A massless particle in the Morse potential in one dimension: local-energy bounds for a nonlocal operator

In the continuum in one dimension (ħ = c = 1), H = |p| + V(r), where |p| = √(−∇²), r = |x| and V = 20(2e^(−2r) − 2e^(−r)). Bound the lowest level E for even parity and odd parity. Gaps are relative to the binding energy.

Bounds are rounded outwards (lower ones down, upper ones up). Gaps come from the printed numbers.

Dividing out x turns the odd sector into the radial problem in D = 3 dimensions, and the even one has D = 1. The kernel of |p| is negative off the diagonal, so Barta's inequality survives: E ≥ inf L, with L = V + (|p|ψ)/ψ, for any positive ψ. Take ψ = z^h Q(z), with z = a²/(a² + r²), h = (D + 1)/2 and a polynomial Q. Since z^h is the Poisson kernel, |p| acts on it by a derivative in a, and further derivatives give |p|z^(h+j) = z^h Tⱼ(z)/a, with T₀ = 2hz − 1 and Tⱼ₊₁ = Tⱼ + [Tⱼ/2 − (1 − z)(hTⱼ + zTⱼ′)]/(h + j). For each number of terms, a is chosen anew and linear programs choose Q, which is rounded to integers, and interval arithmetic proves each infimum. The tables show L at a few radii, the Ritz upper bound from the same functions, and the gap between the two bounds.

For even parity, D = 1, and the recursion starts with T₀ = −1 + 2z, T₁ = −1/2 − 2z + 4z², T₂ = −3/8 − 3z/4 − 3z² + 6z³ and T₃ = −5/16 − z/2 − z² − 4z³ + 8z⁴.
- a = 1.5 and Q = 1 give L = V + (−2 + 4z)/3 ≥ −9.6, tightest at r ≈ 0.72. This ψ has ⟨|p|⟩ = 1/3 and ⟨V⟩ ≈ −7.0105.
- a = 0.8 and Q = 12 − 11z give L = V + (−65 + 460z − 440z²)/(8Q) ≥ −8.85, tightest at r ≈ 0.76.
- a = 1 and Q = 1 + 40z − 39z² give L = V + (−51 − 390z + 2216z² − 1872z³)/(8Q) ≥ −8.63, tightest at r ≈ 0.82.
- a = 1.5 and Q = 19 − 123z + 273z² − 167z³ give L = V + (−123 + 2604z − 18304z² + 36896z³ − 21376z⁴)/(24Q) ≥ −8.36, tightest at r ≈ 0.77.
- a = 1 and Q = 100 − 1144z + 5580z² − 9923z³ + 7442z⁴ − 2042z⁵ give L ≥ −8.184, tightest at r ≈ 0.80.
terms | L(0.15) | L(0.5) | L(1) | L(2) | L(5) | lower | upper | gap | lower bound's time
1 | −4.14 | −9.01 | −9.05 | −4.87 | −0.82 | −9.6 | −6.677 | 36% | 8 ms
2 | −7.64 | −8.38 | −8.53 | −4.80 | −0.84 | −8.85 | −7.344 | 19% | 0.2 s
3 | −7.63 | −8.04 | −8.48 | −5.61 | −3.43 | −8.63 | −8.089 | 6.6% | 0.2 s
4 | −8.12 | −8.10 | −8.23 | −8.21 | −0.32 | −8.36 | −8.107 | 3.1% | 0.3 s
6 | −8.130 | −8.181 | −8.169 | −7.811 | −0.759 | −8.184 | −8.1406 | 0.53% | 0.7 s
With up to eight terms Ritz reaches −8.1429, which leaves a gap of 0.50% of the binding energy, itself about 8.14.

For odd parity, D = 3, and the recursion starts with T₀ = −1 + 4z, T₁ = −1/4 − 2z + 6z², T₂ = −1/8 − z/2 − 3z² + 8z³ and T₃ = −5/64 − z/4 − 3z²/4 − 4z³ + 10z⁴.
- a = 1.2 and Q = 1 give L = V + (−5 + 20z)/6 ≥ −8.43, tightest at r ≈ 0.80. This ψ has ⟨|p|⟩ = 5/4 and ⟨V⟩ ≈ −8.3288.
- a = 0.8 and Q = 9 − 8z give L = V + (−35 + 260z − 240z²)/(4Q) ≥ −8.16, tightest at r ≈ 0.84.
- a = 1 and Q = 1 + 27z − 26z² give L = V + (−9 − 74z + 480z² − 416z³)/(2Q) ≥ −8, tightest at r ≈ 0.87.
- a = 1.5 and Q = 51 − 283z + 536z² − 299z³ give L = V + (−1529 + 36912z − 197232z² + 350976z³ − 191360z⁴)/(96Q) ≥ −7.76, tightest at r ≈ 0.73.
- a = 1 and Q = 82 − 1019z + 5520z² − 10349z³ + 8126z⁴ − 2341z⁵ give L ≥ −7.652, tightest at r ≈ 0.53 and 0.95.
terms | L(0.15) | L(0.5) | L(1) | L(2) | L(5) | lower | upper | gap | lower bound's time
1 | −2.35 | −7.54 | −8.17 | −4.63 | −0.92 | −8.43 | −7.078 | 18% | 8 ms
2 | −6.33 | −7.40 | −8.03 | −4.80 | −1.08 | −8.16 | −7.338 | 11% | 0.1 s
3 | −7.04 | −7.36 | −7.93 | −5.42 | −3.06 | −8 | −7.618 | 5.0% | 0.2 s
4 | −7.50 | −7.67 | −7.67 | −6.12 | −0.15 | −7.76 | −7.606 | 2.0% | 0.2 s
6 | −7.609 | −7.650 | −7.651 | −7.531 | −0.929 | −7.652 | −7.6393 | 0.17% | 0.5 s
With up to eight terms Ritz reaches −7.6398, which leaves a gap of 0.16% of the binding energy, itself about 7.64.

The step from even parity to odd parity is between 0.490 and 0.545.